Choosing N-representability conditions beyond P, Q and G: 6 electrons in 6 orbitals of the molecule CC(=O)C1CC1 with its C4–C6 bond stretched to 2.10 Å

The molecule C₅H₈O (SMILES CC(=O)C1CC1, with its heavy atoms numbered from the left), with its C4–C6 bond stretched from 1.51 to 2.10 Å. Bond lengths in Å: C4–C5 1.52; C6–H14 1.07. We keep 6 electrons in 6 atom-centred combinations of RHF/6-31G orbitals, and freeze the other 40. They are 1 = sp(C4→C5), 2 = sp(C5→C4), 3 = sp(C6→H14), 4 = s(H14), 5 = p(C4), 6 = p(C6).

H = Σ h_pq E_pq + ½ Σ (pq|rs)(E_pq E_rs − δ_qr E_ps), where E_pq = a_p†a_q + b_p†b_q, and a and b annihilate up and down electrons. Our bounds are for this finite model, defined by these rounded integrals, with h_pq = h_qp, (pq|rs) = (qp|rs) = (rs|pq) and all others zero. Repulsion integrals under 3 were replaced by their mean field. All energies are in millihartree.
h11 = −2301, h22 = −2123, h33 = −2280, h44 = −1826, h55 = −2023, h66 = −2167, h12 = −467, h13 = 1, h14 = −13, h15 = 55, h16 = 77, h23 = 10, h24 = −11, h25 = −1, h26 = 126, h34 = −441, h35 = −1, h36 = 94, h45 = 17, h46 = 40, h56 = −62
(11|11) = 811, (11|22) = 489, (11|33) = 259, (11|44) = 206, (11|55) = 565, (11|66) = 295, (22|22) = 789, (22|33) = 300, (22|44) = 221, (22|55) = 355, (22|66) = 321, (33|33) = 813, (33|44) = 502, (33|55) = 239, (33|66) = 606, (44|44) = 825, (44|55) = 194, (44|66) = 374, (55|55) = 536, (55|66) = 270, (66|66) = 610
(12|12) = 13, (15|15) = 56, (25|25) = 6, (34|34) = 14, (36|36) = 68, (46|46) = 5, (56|56) = 7
(11|12) = 20, (11|13) = −8, (11|23) = −7, (11|25) = −9, (11|26) = −3, (11|35) = 5, (11|36) = −21, (11|46) = −7, (11|56) = −14, (22|12) = 14, (22|13) = −4, (22|15) = 6, (22|16) = −4, (22|23) = −11, (22|25) = −10, (22|34) = −5, (22|35) = 5, (22|36) = −11, (22|46) = −5, (22|56) = −6, (33|12) = 4, (33|13) = 4, (33|15) = −22, (33|23) = 5, (33|25) = −14, (33|26) = 5, (33|34) = 3, (33|36) = −7, (33|46) = −4, (33|56) = −27, (44|15) = −14, (44|23) = 3, (44|25) = −8, (44|34) = 23, (44|36) = −7, (44|46) = 3, (44|56) = −7, (55|12) = 3, (55|13) = −4, (55|15) = 4, (55|16) = −3, (55|23) = −4, (55|25) = −5, (55|35) = 4, (55|36) = −19, (55|46) = −7, (55|56) = −10, (66|12) = 6, (66|13) = 3, (66|15) = −29, (66|25) = −16, (66|34) = −11, (66|36) = −20, (66|46) = −7, (66|56) = −20
(15|25) = 5, (15|36) = 5, (15|56) = −4, (16|36) = 3, (23|36) = 3, (35|36) = −6, (36|46) = 3

How cheaply can we bound the energy E of the lowest singlet to within 0.3? The variational 2-RDM (two-electron reduced density matrix) lower bound, or bootstrap, is a semidefinite program. Its unknowns are the one- and two-body moments (expectation values), and it minimizes ⟨H⟩ under conditions that the true state meets. The moments that it finds, the minimizer, need not be those of any state. They can be taken real, and averaged over spin rotations. We start with the sum rules ⟨N⟩ = 6, ⟨E_pq N⟩ = 6⟨E_pq⟩ and ⟨S²⟩ = 0, and with ⟨O†O⟩ ≥ 0 for every O that removes two electrons (the P condition), adds two (Q) or moves one (G). At each step we try further conditions, going on to larger ones, up to a limit, if none gains much. We shortlist them by their results, and from that list keep the cheapest that meets the target, or else the cheapest that gains at least half as much as the best.

For orbital 1, say, α1 = a1†a1, β1 = b1†b1, α1′ = 1 − α1, n1 = E11, q1 = n1 − 1, and S1 is its spin. A configuration lists the number of electrons in each orbital. The upper bound comes from a trial state, here the lowest singlet eigenvector, at −9275.840. Its main configurations, with their weights rounded down, are 111111 19.7%, 112011 8.9%, 111120 7.9%, 201111 7.3%, 021111 6.6%, 110211 5.3%. Numbers are computed in floating point unless they are called proved. Proved bounds are rounded outwards. Unproved energies and gains can be off by 1 in their last digit, as we round them so that they add up. Working uses the printed numbers, an expectation value given without working uses the unrounded moments, and a 0 may be a small number rounded.

Step 1. P, Q and G give −9280.009, which leaves a gap of 4.169. We show a few of the moments, rounded, in units of 10⁻⁴. We mostly pick ones that differ a lot from the trial state's, or that a test below depends on.
moment | meaning | trial state | minimizer
S2·S4 | spin correlation of sp(C5→C4) and s(H14) | 2 | 41
S3·S4 | spin correlation of sp(C6→H14) and s(H14) | −4307 | −4359
S3·S5 | spin correlation of sp(C6→H14) and p(C4) | −159 | −225
S3·S6 | spin correlation of sp(C6→H14) and p(C6) | 162 | 262
S4·S6 | spin correlation of s(H14) and p(C6) | −173 | −265
E51² | a pair from sp(C4→C5) to p(C4) | −35 | −80
E63² | a pair from sp(C6→H14) to p(C6) | −108 | −143
Against the trial state, the minimizer changes the terms of H that move no electrons by −8.12. Among the others, it saves most on moving a pair from sp(C4→C5) to p(C4) (−0.25), then a pair from sp(C6→H14) to p(C6) (−0.24), then two electrons from sp(C6→H14) to p(C4) and p(C6) (−0.21).

To find the numbered tests, we scan thousands of simple inequalities at the minimizer, and pick a few that it breaks, favouring short ones with a large estimated gain.

Erdahl's T2 condition is ⟨O†O + OO†⟩ ≥ 0 for any sum O of products of a creator followed by two annihilators. The three-body terms cancel.
(1) This tests the spins and occupations of sp(C6→H14), s(H14) and p(C6) with the T2 operators u = b3†a3a4 and v = b6†a4a6, writing (u,v) for ⟨u†v + vu†⟩.
(u,u) = ⟨α3β3′α4 + α3′β3α4′⟩ = ⟨β3 − α3β3 + α3α4 − β3α4⟩ = 5638 − 2730 + 1 − 2907 = 2
(v,v) = ⟨α4α6β6′ + α4′α6′β6⟩ = ⟨β6 + α4α6 − α4β6 − α6β6⟩ = 4229 + 1820 − 1996 − 928 = 3125
(u,v) = ⟨a3†b6†b3a6⟩ = −175
For O = 18u + v, (O,O) = 324(2) + 3125 + 36(−175) = −2527, which is impossible. The trial state gives 1659.

(2) X = α3 + α4 − β5 takes integer values, so X(X − 1) ≥ 0.
⟨½X(X − 1)⟩ = ⟨β5 + α3α4 − α3β5 − α4β5⟩ = 6306 + 1 − 3695 − 2616 = −4, which is impossible. The trial state gives 4.1.

T1 is like T2, but for products of three annihilators. Braces limit O to some orbitals. Three sets in braces give the orbitals for each of O's three factors. Doublet or quartet limits O to that spin.
A condition's cost is its number of Lagrange multipliers: one for an equation or inequality, and r(r + 1)/2 for each spin block with r rows, which makes 2034 for P, Q and G. Its least eigenvalue is that of its matrix at the current minimizer, in the moments' units, with a row for each distinct product of operators. Its gain is the rise in the bound when we add it and solve again.
To search for good orbitals for a type of condition, we estimate the gains of many choices, solve with up to three of the most promising, and list the best. Other candidates may just take the orbitals of a numbered test. In all we solve with 14 conditions, and list 7.
condition | cost | least eigenvalue | gain
(1) with any coefficients | 3 | −7.9 | 0.318
(2) for every choice of orbitals | 60 | – | 0.055
quartet T2 on {1,3,4,5,6}†{3,6}{4,6} | 120 | −24 | 1.012
T1 on {1,2,5,6} | 220 | −32 | 1.311
T1 on {3,6}{4,5}{2,3,4,5,6} | 336 | −33 | 1.612
T2 on {1,2,3,5,6}†{4}{3,4,6} | 380 | −32 | 0.982
doublet T1 on {5,6}{1,3,5}{1,3,4,6} | 435 | −32 | 1.197
We keep quartet T2 on {1,3,4,5,6}†{3,6}{4,6}, and the gap falls to 3.157.

Step 2.
moment | meaning | trial state | minimizer
S1·S6 | spin correlation of sp(C4→C5) and p(C6) | −420 | −469
S2·S3 | spin correlation of sp(C5→C4) and sp(C6→H14) | −2 | −47
S2·S4 | spin correlation of sp(C5→C4) and s(H14) | 2 | 51
E62 | an electron from sp(C5→C4) to p(C6) | −2281 | −2298
E62E56 | electrons from sp(C5→C4) to p(C6) and from p(C6) to p(C4) | −3184 | −3261

(3) This tests the amplitude for moving an electron from sp(C5→C4) to p(C4) with the T1 operators u = a1a2a6, v = a1a5a6 and w = a3a4a6.
(u,u) = ⟨α1α2α6 + α1′α2′α6′⟩ = ⟨1 − α1 − α2 − α6 + α1α2 + α1α6 + α2α6⟩ = −1, which is already impossible
(v,v) = ⟨α1α5α6 + α1′α5′α6′⟩ = ⟨1 − α1 − α5 − α6 + α1α5 + α1α6 + α5α6⟩ = 9
(w,w) = ⟨α3α4α6 + α3′α4′α6′⟩ = ⟨1 − α3 − α4 − α6 + α3α4 + α3α6 + α4α6⟩ = 0
(u,v) = ⟨−a5†a2 + a5†a2α1 + a5†a2α6⟩ = 9
(u,w) = ⟨a3†a4†a2a1⟩ = −1
(v,w) = ⟨a1†a5†a4a3⟩ = 7
For O = u − v + w, (O,O) = −1 + 9 + 0 − 2(9) + 2(−1) − 2(7) = −26, which is impossible. The trial state gives 7.3. Mixing in 26/33.3 ≈ 78% of the trial state would repair it, so alone it can close at most that much of the gap.

We can ask that a few orbitals have a positive reduced density matrix, with only the electron numbers and spins that the other orbitals can complete. Its higher moments are new unknowns, shared with any other condition on those orbitals. The stability condition is ⟨[O†, [H, O]]⟩ ≥ 0 for every combination O of the E_pq, which keeps N and S and so can't lower the energy. A density matrix has a row for each allowed state. Higher moments are chosen to make the least eigenvalue as large as possible, even where kept conditions share them.
We solve with 16 conditions, and list 8.
condition | cost | least eigenvalue | gain
(3) alone | 1 | – | 0.040
(3) with any coefficients | 6 | −9.0 | 0.067
T1 on {3,4,6} | 37 | −5.8 | 0.139
density matrix of {1,2,6} | 105 | −1.6 | 0.671
T1 on {2,5}{2,6}{1,5,6} | 130 | −24 | 0.880
quartet T2 on {1,2,5,6} | 300 | −25 | 0.997
T2 on {1,2,5,6}†{2}{1,5,6} | 378 | −18 | 0.506
stability condition | 666 | – | 0.000
We keep the density matrix of {1,2,6}, and the gap falls to 2.486.

Step 3.
moment | meaning | trial state | minimizer
q3q6 | excess electrons in sp(C6→H14) times excess electrons in p(C6) | −452 | −486
S2·S3 | spin correlation of sp(C5→C4) and sp(C6→H14) | −2 | −40
S2·S4 | spin correlation of sp(C5→C4) and s(H14) | 2 | 39
S3·S6 | spin correlation of sp(C6→H14) and p(C6) | 162 | 225
E63² | a pair from sp(C6→H14) to p(C6) | −108 | −173

(4) This tests the amplitude for moving two electrons from s(H14) and p(C4) to sp(C6→H14) and p(C6) with the T1 operators u = a3a4b6, v = a3a4b4, w = b3a4a6 and x = a4b4a5.
(u,u) = ⟨α3α4β6 + α3′α4′β6′⟩ = ⟨1 − α3 − α4 − β6 + α3α4 + α3β6 + α4β6⟩ = 7
(v,v) = ⟨α3α4β4 + α3′α4′β4′⟩ = ⟨1 − α3 − α4 − β4 + α3α4 + α3β4 + α4β4⟩ = 4
(w,w) = ⟨β3α4α6 + β3′α4′α6′⟩ = ⟨1 − β3 − α4 − α6 + β3α4 + β3α6 + α4α6⟩ = 2730
(x,x) = ⟨α4β4α5 + α4′β4′α5′⟩ = ⟨1 − α4 − β4 − α5 + α4β4 + α4α5 + β4α5⟩ = 1818
(u,v) = ⟨−b6†b4 + b6†b4α3 + b6†b4α4⟩ = 2
(u,w) = ⟨−a3†b6†b3a6⟩ = 150
(u,x) = ⟨a3†b6†b4a5⟩ = −70
(v,w) = ⟨−a6†b3†b4a3⟩ = 1
(v,x) = ⟨−a5†a3 + a5†a3α4 + a5†a3β4⟩ = −2
(w,x) = ⟨−a6†b3†b4a5⟩ = −1923
For O = 20u − 4v − 2w − x, (O,O) = 400(7) + 16(4) + 4(2730) + 1818 − 160(2) − 80(150) − 40(−70) + 16(1) + 8(−2) + 4(−1923) = −1610, which is impossible. The trial state gives 1469.

We solve with 24 conditions, and list 11.
condition | cost | least eigenvalue | gain
(4) with any coefficients | 10 | −4.6 | 0.131
T1 on {4}{3,5}{4,6} | 24 | −6.9 | 0.146
T1 on {3,4,6} | 37 | −7.5 | 0.212
density matrix of {3,4,6} | 105 | −1.1 | 0.455
T1 on {1,2}{2,5,6}{2,5,6} | 130 | −17 | 0.492
quartet T2 on {1,2,5,6} | 300 | −19 | 0.453
T2 on {2,3,4,5,6}†{4}{3,4,5} | 380 | −20 | 0.316
quartet T2 on {3,4,5,6}†{4,5}{2,3,5,6} | 406 | −13 | 0.432
density matrices of {1,2,5}, {2,5,6}, {3,4,5} and {3,4,6} | 420 | −1.1 | 0.658
quartet T2 on {1,2,3,5,6}†{1,5,6}{2,5,6} | 465 | −20 | 0.578
T1 on {2,3,4,5,6} | 875 | −23 | 1.184
The last addition has raised the gain of T1 on {3,4,6} from 0.139 to 0.212. We keep the density matrices of {1,2,5}, {2,5,6}, {3,4,5} and {3,4,6}, and the gap falls to 1.828.

Step 4.
moment | meaning | trial state | minimizer
q2q6 | excess electrons in sp(C5→C4) times excess electrons in p(C6) | −515 | −531
S1·S6 | spin correlation of sp(C4→C5) and p(C6) | −420 | −440
S2·S3 | spin correlation of sp(C5→C4) and sp(C6→H14) | −2 | −20
S2·S4 | spin correlation of sp(C5→C4) and s(H14) | 2 | 24
E41 | an electron from sp(C4→C5) to s(H14) | 105 | 281
Against the trial state, the minimizer changes the terms of H that move no electrons by −2.79. Among the others, it saves most on moving an electron from sp(C4→C5) to s(H14) (−0.46), then a pair from sp(C6→H14) to p(C6) (−0.25), then an electron from sp(C5→C4) to p(C6) (−0.15).

(5) This tests the amplitude for moving an electron from sp(C4→C5) to sp(C6→H14) with the T1 operators u = a1a2a6 and v = a2a3a6.
(u,u) = ⟨α1α2α6 + α1′α2′α6′⟩ = ⟨1 − α1 − α2 − α6 + α1α2 + α1α6 + α2α6⟩ = 1
(v,v) = ⟨α2α3α6 + α2′α3′α6′⟩ = ⟨1 − α2 − α3 − α6 + α2α3 + α2α6 + α3α6⟩ = 2244
(u,v) = ⟨a3†a1 − a3†a1α2 − a3†a1α6⟩ = −96
For O = 20u + v, (O,O) = 400(1) + 2244 + 40(−96) = −1196, which is impossible. The trial state gives 1366.

We solve with 16 conditions, and list 6.
condition | cost | least eigenvalue | gain
(5) with any coefficients | 3 | −3.0 | 0.077
T1 on {2}{6}{1,3} | 13 | −3.0 | 0.077
T2 on {2,4,5,6}†{4}{3,4,6} | 246 | −13 | 0.097
quartet T2 on {1,2,3,6}†{1,5,6}{2,5,6} | 300 | −12 | 0.341
T1 on {1,2,3,5,6} | 875 | −24 | 0.918
doublet T1 on {2,5,6}{3,5,6}{1,3,4,6} | 990 | −18 | 0.668
We keep T1 on {1,2,3,5,6}, and the gap falls to 0.910.

Step 5.
moment | meaning | trial state | minimizer
S1·S4 | spin correlation of sp(C4→C5) and s(H14) | 11 | 0
S2·S3 | spin correlation of sp(C5→C4) and sp(C6→H14) | −2 | −22
S2·S4 | spin correlation of sp(C5→C4) and s(H14) | 2 | 22
E41 | an electron from sp(C4→C5) to s(H14) | 105 | 180
E63² | a pair from sp(C6→H14) to p(C6) | −108 | −127

Occupation probabilities are only the diagonal of a density matrix: each pattern of up and down electrons on the orbitals gets a nonnegative probability.
We solve with 14 conditions, and list 7.
condition | cost | least eigenvalue | gain
occupation probabilities of {1,2,3} | 36 | 0.69 | 0.000
quartet T2 on {2,3,4,5}†{3,5,6}{4,5,6} | 300 | −6.0 | 0.051
density matrix of {2,3,5,6} | 860 | −0.21 | 0.439
T1 on {1,3,4,5,6} | 875 | −11 | 0.195
T2 on {2,3,4,5,6}†{4,6}{3,4,6} | 940 | −3.4 | 0.017
doublet T1 on {2,5,6}{3,5,6}{1,3,4,6} | 990 | −11 | 0.181
T1 on {4,6}{1,3,4,5}{2,3,5,6} | 1126 | −12 | 0.267
We keep the density matrix of {2,3,5,6}, and the gap falls to 0.471.

Step 6.
moment | meaning | trial state | minimizer
S1·S3 | spin correlation of sp(C4→C5) and sp(C6→H14) | −12 | −25
S1·S4 | spin correlation of sp(C4→C5) and s(H14) | 11 | 22
S4·S6 | spin correlation of s(H14) and p(C6) | −173 | −186
E41 | an electron from sp(C4→C5) to s(H14) | 105 | 161
E62 | an electron from sp(C5→C4) to p(C6) | −2281 | −2287

T2′ extends T2 by letting each of its two squares add its own single annihilators, on any of the same orbitals, to O.
We solve with 22 conditions, and list 9.
condition | cost | least eigenvalue | gain
occupation probabilities of {1,3,4} | 36 | 0.14 | 0.000
density matrix of {1,3,4} | 105 | −0.19 | 0.043
T2 on {1,2,4,5,6}†{3,4}{3,4} | 225 | −10 | 0.001
doublet T1 on {3,4}{4,6}{1,3,5,6} | 253 | −9.1 | 0.085
T2′ on {1,3,4} | 606 | −0.21 | 0.000
T1 on {3,5,6}{1,3,4,6}{1,4,5,6} | 796 | −15 | 0.118
T1 on {1,3,4,5,6} | 875 | −15 | 0.123
T2′ on {1,3,4,5,6}†{3,6}{3,4,5} | 2470 | −10 | 0.087
all of T1 | 2695 | −25 | 0.228
We keep all of T1, and the gap falls to 0.243.

These six additions cost 5075, and meet the target. Leaving out each addition in turn would lose 0.000, 0.008, 0.043, 0.000, 0.272 and 0.228. So T1 on {1,2,3,5,6}, the costliest that the target can spare, could now be dropped, which would save 875 and leave a gap of 0.243. For comparison, P, Q and G would leave 0.550 with all of T1 at a cost of 2695, or 0.061 with all of T2′ at a cost of 30201.

For the conditions that we kept, the Lagrange multipliers write H as a constant plus terms with nonnegative expectation values (a sum-of-squares certificate, too long to print). Rounding them and the trial state, checking in exact arithmetic and rounding the result outwards proves −9276.084 ≤ E ≤ −9275.840.
Evaluating the certificate in the trial state shows where the remaining gap is, rounded so as to add up: 0.007 in P, 0.013 in Q, 0.108 in G, 0.006 in the density matrix of {1,2,6}, 0.020 in the density matrices of {1,2,5}, {2,5,6}, {3,4,5} and {3,4,6}, 0.017 in the density matrix of {2,3,5,6} and 0.072 in all of T1. The other conditions have under 0.001 each.